A strict-correlation bound on the ground state of five electrons hopping on 11 sites of a square lattice

A finite lattice model has five spin-polarized electrons, at most one per site. The sites are A (1,0), B (2,0), C (3,0), D (0,1), E (1,1), F (2,1), G (3,1), H (2,2), J (3,2), K (1,3), L (2,3):

    A B C
  D E F G
      H J
    K L

The Coulomb pair energy 100/r is rounded to w = 100, 71, 50, 45, 35, 33, 32, 28 at squared distances r² = 1, 2, 4, 5, 8, 9, 10, 13. An attraction −w to each of A and L (−140 on the site itself) gives the rounded site energies v = A −172, B −133, C −82, D −106, E −145, F −121, G −90, H −145, J −106, K −133, L −172. With n_i counting the particles on site i, the Hamiltonian is Ĥ = T + Σ v_i n_i + W, where W is the total repulsion and T hops with amplitude −t = −30 along the bonds AB, AE, BC, BF, CG, DE, EF, FG, FH, GJ, HJ, HL, KL. E₀ is its lowest eigenvalue.

Bounds are rounded outwards (lower ones down, upper ones up). Gaps come from the printed numbers.

The pair energies are
    B   C  D   E   F   G   H   J  K   L
A 100  50 71 100  71  45  45  35 33  32
B     100 45  71 100  71  50  45 32  33
C         32  45  71 100  45  50 28  32
D            100  50  33  45  32 45  35
E                100  50  71  45 50  45
F                    100 100  71 45  50
G                         71 100 35  45
H                            100 71 100
J                                45  71
K                                   100

Upper bounds. Without hopping, the best configuration (list of occupied sites) is ACDKL, with repulsion 50 + 71 + 33 + 32 + 32 + 28 + 32 + 45 + 35 + 100 = 458 and site energy −665, so E₀ ≤ −207. A trial vector from diagonalizing 462 states gives E₀ ≤ −335.68, with ⟨n⟩ = A 0.85, B 0.29, C 0.55, D 0.75, E 0.29, F 0.11, G 0.23, H 0.39, J 0.40, K 0.49, L 0.64 (rounding makes them total 4.99). Gaps are relative to the 128.68 that hopping gains.

Lower bounds. For any potential u, Ĥ = (T + Σ (v_i + u_i) n_i) + (W − Σ u_i n_i). The first part describes free fermions, and is at least the sum of its lowest filled levels, which are rounded down here. The second is classical, and is at least its minimum over the 462 configurations.
1. Take u = 0. The filled levels sum to −217.67 − 203.52 − 170.84 − 155.96 − 139.68 = −887.67. The classical minimum is 421, at ACDJK. So E₀ ≥ −466.67 (gap 102%).
2. Take u = −v, which leaves bare hopping. The filled levels sum to −82.57 − 50.58 − 39.47 − 25.92 − 9.86 = −208.40. The classical minimum is 458 − 665 = −207, at ACDKL. So E₀ ≥ −415.40 (gap 62%).
3. Take the mean field of the trial occupations, Σ_{j≠i} w_ij ⟨n_j⟩, rounded and shifted: u = (17, 88, 3, 0, 119, 131, 70, 90, 37, 16, 18). The filled levels sum to −177.38 − 171.10 − 115.90 − 114.80 − 103.61 = −682.79. The classical minimum is 572 − 383 = 189, at BEGHK. So E₀ ≥ −493.79 (gap 123%).
4. Maximize over u, which is Kohn–Sham theory with the strictly correlated functional, and round: u = (58, 59, 0, 18, 81, 78, 29, 71, 24, 23, 45). The filled levels sum to −161.64 − 152.22 − 127.06 − 109.56 − 98.98 = −649.46. The classical minimum is 499 − 204 = 295, at ABDJL (tied with 9 others). So E₀ ≥ −354.46 (gap 15%).

Before u is rounded, mixtures of the free ground states and of the classical minima share one density, A 0.75, B 0.33, C 0.49, D 0.66, E 0.35, F 0.16, G 0.29, H 0.39, J 0.35, K 0.59, L 0.66 (uncertified; rounding makes them total 5.02). The determinant of the filled levels is itself a trial state, with energy at most −329.4. The gap of 18.78 has two sources: the trial vector lies 4.13 above step 4's sum of levels and 14.65 above its classical minimum. Eight of the vector's likeliest configurations are
configuration | repulsion W | Σu | W − Σu above its minimum | probability
ACDJL | 440 | 145 | 0 | 0.088
ACDHL | 487 | 192 | 0 | 0.070
ACDHK | 465 | 170 | 0 | 0.061
ACDJK | 421 | 123 | 3 | 0.047
ABDJL | 499 | 204 | 0 | 0.044
ACEJL | 505 | 208 | 2 | 0.032
ACDKL | 458 | 144 | 19 | 0.029
ADGHK | 494 | 199 | 0 | 0.027

Changing the hopping, with u optimized anew and each gap relative to that hopping's gain:
t | E₀ ≥, with u = 0 | E₀ ≥, best u | E₀ ≤ | gap
2 | −347.1 | −208.328 | −208.157 | 15%
5 | −352.0 | −215.16 | −213.56 | 24%
20 | −411.5 | −292.45 | −277.74 | 21%
30 | −466.7 | −354.46 | −335.68 | 15%
50 | −589.9 | −484.82 | −461.14 | 9.3%
200 | −1610.2 | −1510.54 | −1477.42 | 2.6%